A ground-state bootstrap for the cluster–Ising chain

Each site n ∈ ℤ has a spin ½, with Pauli matrices Xₙ, Yₙ, Zₙ, and

H = Σₙ [−XₙZₙ₊₁Xₙ₊₂ + 0.5 YₙYₙ₊₁].

Without a trial state, bound ⟨XₙZₙ₊₁Xₙ₊₂⟩ and the energy per site, e, in every translation-invariant ground state.

Bounds are rounded outwards (lower ones down, upper ones up). Widths and percentages come from the printed bounds.

A ground state is stationary and no local operator A can lower its energy, so ⟨[H, A]⟩ = 0 and ⟨A†[H, A]⟩ ≥ 0. Here

[H, Xₙ] = 2i(−0.5Yₙ₋₁Zₙ − 0.5ZₙYₙ₊₁ − Xₙ₋₁YₙXₙ₊₁),
[H, Yₙ] = 2i(−Xₙ₋₂Zₙ₋₁Zₙ + Xₙ₋₁XₙXₙ₊₁ − ZₙZₙ₊₁Xₙ₊₂),
[H, Zₙ] = 2i(0.5Yₙ₋₁Xₙ + 0.5XₙYₙ₊₁ + Xₙ₋₂Zₙ₋₁Yₙ + YₙZₙ₊₁Xₙ₊₂).

A semidefinite program over locally translation-invariant density matrices on three spins gives only ⟨XₙZₙ₊₁Xₙ₊₂⟩ ≥ −1. Each line adds one equation, or the real part of one inequality, rescaled and with its strings translated to the origin. It was picked for its gain and brevity, from up to 12 violated ones tried at that step. Its value at the previous optimum and the program's new bound follow. Any last steps that gained almost nothing are left out.
- A = Y₁Y₂: ⟨X₁Z₂X₃⟩ ≥ 0 (was −1.00), and now ⟨XₙZₙ₊₁Xₙ₊₂⟩ ≥ −0.001.

Starting afresh from e ≤ 1.501:
- A = 3X₁X₂ − Z₁Z₂: ⟨5Y₁Y₂ + 3Y₁Y₃ − 3X₁X₂Z₃ − 11X₁Z₂X₃ − 3Z₁X₂X₃⟩ ≤ 0 (was 25.00), and now e ≤ 0.295.
- A = 3X₁X₂ + Z₁Z₂: ⟨5Y₁Y₂ − 3Y₁Y₃ + 3X₁X₂Z₃ − 11X₁Z₂X₃ + 3Z₁X₂X₃⟩ ≤ 0 (was 6.00), and now e ≤ 0.045.
- A = X₁: ⟨Y₁Y₂ − X₁Z₂X₃⟩ ≤ 0 (was 0.53), and now e ≤ 0.001.
No short condition was found that clearly improves ⟨XₙZₙ₊₁Xₙ₊₂⟩ ≤ 1.

The state may be averaged over complex conjugation and over the Pauli strings that commute with H, which settles many equations. With the remaining ones that fit the window (for single strings A within it), and the inequalities of all A on k adjacent spins, the bounds are as follows. Widths are those of e, relative to the estimate |e| ≈ 1.06354 from the trial state below.

spins | k | equations | ⟨XₙZₙ₊₁Xₙ₊₂⟩ | e | width / |e| | time
3 | 2 | 0 | −0.001 to 1 | −1.501 to −0.157 | 126% | 0.08 s
4 | 2 | 0 | −0.001 to 1 | −1.119 to −0.157 | 90% | 0.08 s
5 | 3 | 0 | 0.197 to 1 | −1.119 to −0.560 | 53% | 0.2 s
6 | 4 | 16 | 0.741 to 1 | −1.119 to −0.973 | 14% | 2 s
7 | 4 | 56 | 0.790 to 0.964 | −1.078 to −1.001 | 7.2% | 17 s

A matrix-product state of bond dimension 32 has ⟨XₙZₙ₊₁Xₙ₊₂⟩ = 0.9342 and proves e ≤ −1.06354. On seven spins:

conditions | ⟨XₙZₙ₊₁Xₙ₊₂⟩
equations only | −0.964 to 0.964
equations, k = 1 | −0.001 to 0.964
equations, k = 2 | −0.001 to 0.964
equations, k = 3 | 0.330 to 0.964
equations, k = 4 | 0.790 to 0.964
e ≤ −1.06354 only | 0.824 to 0.970
equations, k = 4, e ≤ −1.06354 | 0.882 to 0.940

On seven spins positivity alone gives e ≥ −1.078, and commutators add nothing to these digits. Without a trial state, the best bounds are 0.790 ≤ ⟨XₙZₙ₊₁Xₙ₊₂⟩ ≤ 0.964 and −1.078 ≤ e ≤ −1.001. They come from the first table's row for seven spins. The programs' certificates are not printed.